Three gravitating masses, 1, 2 and 12

In the 3D continuum (ħ = 1), three particles with masses 1, 2 and 12 have
H = p₁²/2 + p₂²/4 + p₃²/24 − 2/r₁₂ − 12/r₁₃ − 24/r₂₃.
E is the bottom of the spectrum at zero total momentum.

Final and intermediate bounds are rounded outwards (lower ones down, upper ones up), with their coefficients rounded in the safe direction and the minima after the result to the nearest. Gaps come from the printed bounds.

1. Pairs. If the momentum k is conjugate to a separation r, then ak² − g/r is a hydrogen atom, so at least −g²/(4a). A sum of such terms is at least the sum of their minima. If each particle splits its kinetic energy equally among its pairs, they get a = 3/8, 13/48, 7/48, and E ≥ −(4/(3/8) + 144/(13/48) + 576/(7/48))/4 ≥ −1123.1.

2. Pairs at zero total momentum. Each of these momenta is conjugate to its pair's separation, and is squared using p₁ + p₂ + p₃ = 0:
k₁₂ = 0.9p₁ − p₂/10, k₁₂² = 0.9p₁² + p₂²/10 − 0.09p₃²
k₁₃ = p₁, k₁₃² = p₁²
k₂₃ = 5p₂/6 − p₃/6, k₂₃² = −5p₁²/36 + 5p₂²/6 + p₃²/6
The kinetic energy is at least 5k₁₂²/66 + 17k₁₃²/36 + 16k₂₃²/55, term by term:
p₁²: 0.9·(5/66) + 17/36 − (5/36)(16/55) = 1/2
p₂²: 0.1·(5/66) + (5/6)(16/55) = 1/4
p₃²: −0.09·(5/66) + (1/6)(16/55) = 1/24
So E ≥ −(4/(5/66) + 144/(17/36) + 576/(16/55))/4 = −49677/85 ≥ −584.5.

3. Local energy. The positive ψ = exp(−4r₁₂/3 − 144r₁₃/13 − 288r₂₃/7) cancels every 1/r, and by Barta's inequality E is at least the least value of
Hψ/ψ = −4/3 − 864/13 − 3456/7 − (192/13)·cos θ₁ − (192/7)·cos θ₂ − (3456/91)·cos θ₃,
where θᵢ is the triangle's angle at i. With unit vectors eᵢ along the opposite sides, taken round the triangle, Σ wᵢ cos θᵢ = w₁w₂w₃(Σ 1/wᵢ² − |Σ eᵢ/wᵢ|²)/2. Here that vector's length is at least 13/192 − 91/3456 − 7/192 ≥ 0, so the cosine terms are largest on a line with particle 1 in the middle, where they give 3456/91 + 192/7 − 192/13 = 4608/91. So E ≥ −612.2.

4. A trial state. Any state's mean energy bounds E from above. Put r₁₂ = x + y, r₁₃ = x + z, r₂₃ = y + z, with volume r₁₂r₁₃r₂₃ dx dy dz. For the weight exp(−αx − βy − γz), let Π = αβγ. In units of 1/Π³, the overlap (the integral of 1) is 2(α + β + γ)(αβ + αγ + βγ) − 4Π, and the integral of 1/r₁₂ is 2α²β² + (α + β + γ)Π. By parts, ψ = e^(−F) has ⟨p²⟩ = ⟨∇²F⟩/2. Take ψ = exp(−r₁₂/2 − 2r₁₃ − 15r₂₃/2).
ψ² has (α, β, γ) = (5, 16, 19), Π = 1520 and overlap 2·40·479 − 4·1520 = 32240. 1/r₁₂ gives 2·80² + 60800 = 73600, 1/r₁₃ gives 2·95² + 60800 = 78850 and 1/r₂₃ gives 2·304² + 60800 = 245632.
Then p₁² gives (1/2)·73600 + 2·78850 = 194500, p₂² gives (1/2)·73600 + (15/2)·245632 = 1879040 and p₃² gives 2·78850 + (15/2)·245632 = 1999940. The kinetic energy is (1/2)·194500 + (1/4)·1879040 + (1/24)·1999940 = 3902045/6 and the net attraction is 2·73600 + 12·78850 + 24·245632 = 6988568.
Multiplying the exponents by λ gives ⟨H⟩ ≤ 20.172λ² − 216.76λ. At λ ≈ 5.373, E ≤ −216.76²/(4·20.172) ≤ −582.3.

Result: −584.5 ≤ E ≤ −582.3. Relative to the trial state's total binding, 582.3, the gaps are 92.9% (equal shares), 0.38% (tuned shares) and 5.1% (local energy). A large basis gives −582.8 (uncertified), 1.7 above the lower bound and 0.5 below the upper.

Since ⟨k²⟩ ≥ ⟨1/r⟩², step 2 also shows that the true ground state has Σ a(⟨1/r⟩ − g/(2a))² ≤ 584.5 − 582.3 = 2.2. Hence
⟨1/r₁₂⟩ lies within √(2.2/(5/66)) of 2/(2·(5/66)), so between 7.8 and 18.6; the trial state has 12.3.
⟨1/r₁₃⟩ lies within √(2.2/(17/36)) of 12/(2·(17/36)), so between 10.5 and 14.9; the trial state has 13.1.
⟨1/r₂₃⟩ lies within √(2.2/(16/55)) of 24/(2·(16/55)), so between 38.5 and 44; the trial state has 40.9.

Second case. Three particles with masses 1, 2 and 12 have
H = p₁²/2 + p₂²/4 + p₃²/24 − 1/r₁₂ − 1/r₁₃ − 1/r₂₃.

1. Pairs. If each particle splits its kinetic energy equally among its pairs, they get a = 3/8, 13/48, 7/48, and E ≥ −(1/(3/8) + 1/(13/48) + 1/(7/48))/4 = −902/273 ≥ −3.305.

2. Pairs at zero total momentum.
k₁₂ = 0.7p₁ − 0.3p₂, k₁₂² = 0.7p₁² + 0.3p₂² − 0.21p₃²
k₁₃ = 5p₁/6 − p₃/6, k₁₃² = 5p₁²/6 − 5p₂²/36 + p₃²/6
k₂₃ = 3p₂/4 − p₃/4, k₂₃² = −3p₁²/16 + 3p₂²/4 + p₃²/4
The kinetic energy is at least 0.371k₁₂² + 0.344k₁₃² + 0.248k₂₃², term by term:
p₁²: 0.7·0.371 + (5/6)·0.344 − (3/16)·0.248 ≤ 1/2
p₂²: 0.3·0.371 − (5/36)·0.344 + (3/4)·0.248 ≤ 1/4
p₃²: −0.21·0.371 + (1/6)·0.344 + (1/4)·0.248 ≤ 1/24
So E ≥ −(1/0.371 + 1/0.344 + 1/0.248)/4 ≥ −2.409.

3. Local energy. The positive ψ = exp(−2r₁₂/3 − 12r₁₃/13 − 12r₂₃/7) cancels every 1/r, and by Barta's inequality E is at least the least value of
Hψ/ψ = −1/3 − 6/13 − 6/7 − (8/13)·cos θ₁ − (4/7)·cos θ₂ − (12/91)·cos θ₃,
where θᵢ is the triangle's angle at i. With unit vectors eᵢ along the opposite sides, taken round the triangle, Σ wᵢ cos θᵢ = w₁w₂w₃(Σ 1/wᵢ² − |Σ eᵢ/wᵢ|²)/2. Here that vector's length is at least 91/12 − 13/8 − 7/4 ≥ 0, so the cosine terms are largest on a line with particle 3 in the middle, where they give 8/13 + 4/7 − 12/91 = 96/91. So E ≥ −2.707.

4. A trial state. Take ψ = exp(−r₁₂ − 2r₁₃ − 7r₂₃/2).
ψ² has (α, β, γ) = (6, 9, 11), Π = 594 and overlap 2·26·219 − 4·594 = 9012. 1/r₁₂ gives 2·54² + 15444 = 21276, 1/r₁₃ gives 2·66² + 15444 = 24156 and 1/r₂₃ gives 2·99² + 15444 = 35046.
Then p₁² gives 21276 + 2·24156 = 69588, p₂² gives 21276 + (7/2)·35046 = 143937 and p₃² gives 2·24156 + (7/2)·35046 = 170973. The kinetic energy is (1/2)·69588 + (1/4)·143937 + (1/24)·170973 = 623217/8 and the net attraction is 21276 + 24156 + 35046 = 80478.
Multiplying the exponents by λ gives ⟨H⟩ ≤ 8.6443λ² − 8.9300λ. At λ ≈ 0.5165, E ≤ −8.9300²/(4·8.6443) ≤ −2.306.

Result: −2.409 ≤ E ≤ −2.306. Relative to the trial state's total binding, 2.306, the gaps are 43.3% (equal shares), 4.5% (tuned shares) and 17.4% (local energy). A large basis gives −2.312 (uncertified).

In the trial state at λ = 0.5165, ⟨p₁²⟩ ≈ 2.0599, ⟨p₂²⟩ ≈ 4.2608 and ⟨p₃²⟩ ≈ 5.0611. The pair terms of step 2 then average:
12: 0.371·1.6573 − 1.2194 ≈ −0.605, against the minimum −0.674
13: 0.344·1.9683 − 1.3844 ≈ −0.707, against the minimum −0.727
23: 0.248·4.0746 − 2.0086 ≈ −0.998, against the minimum −1.008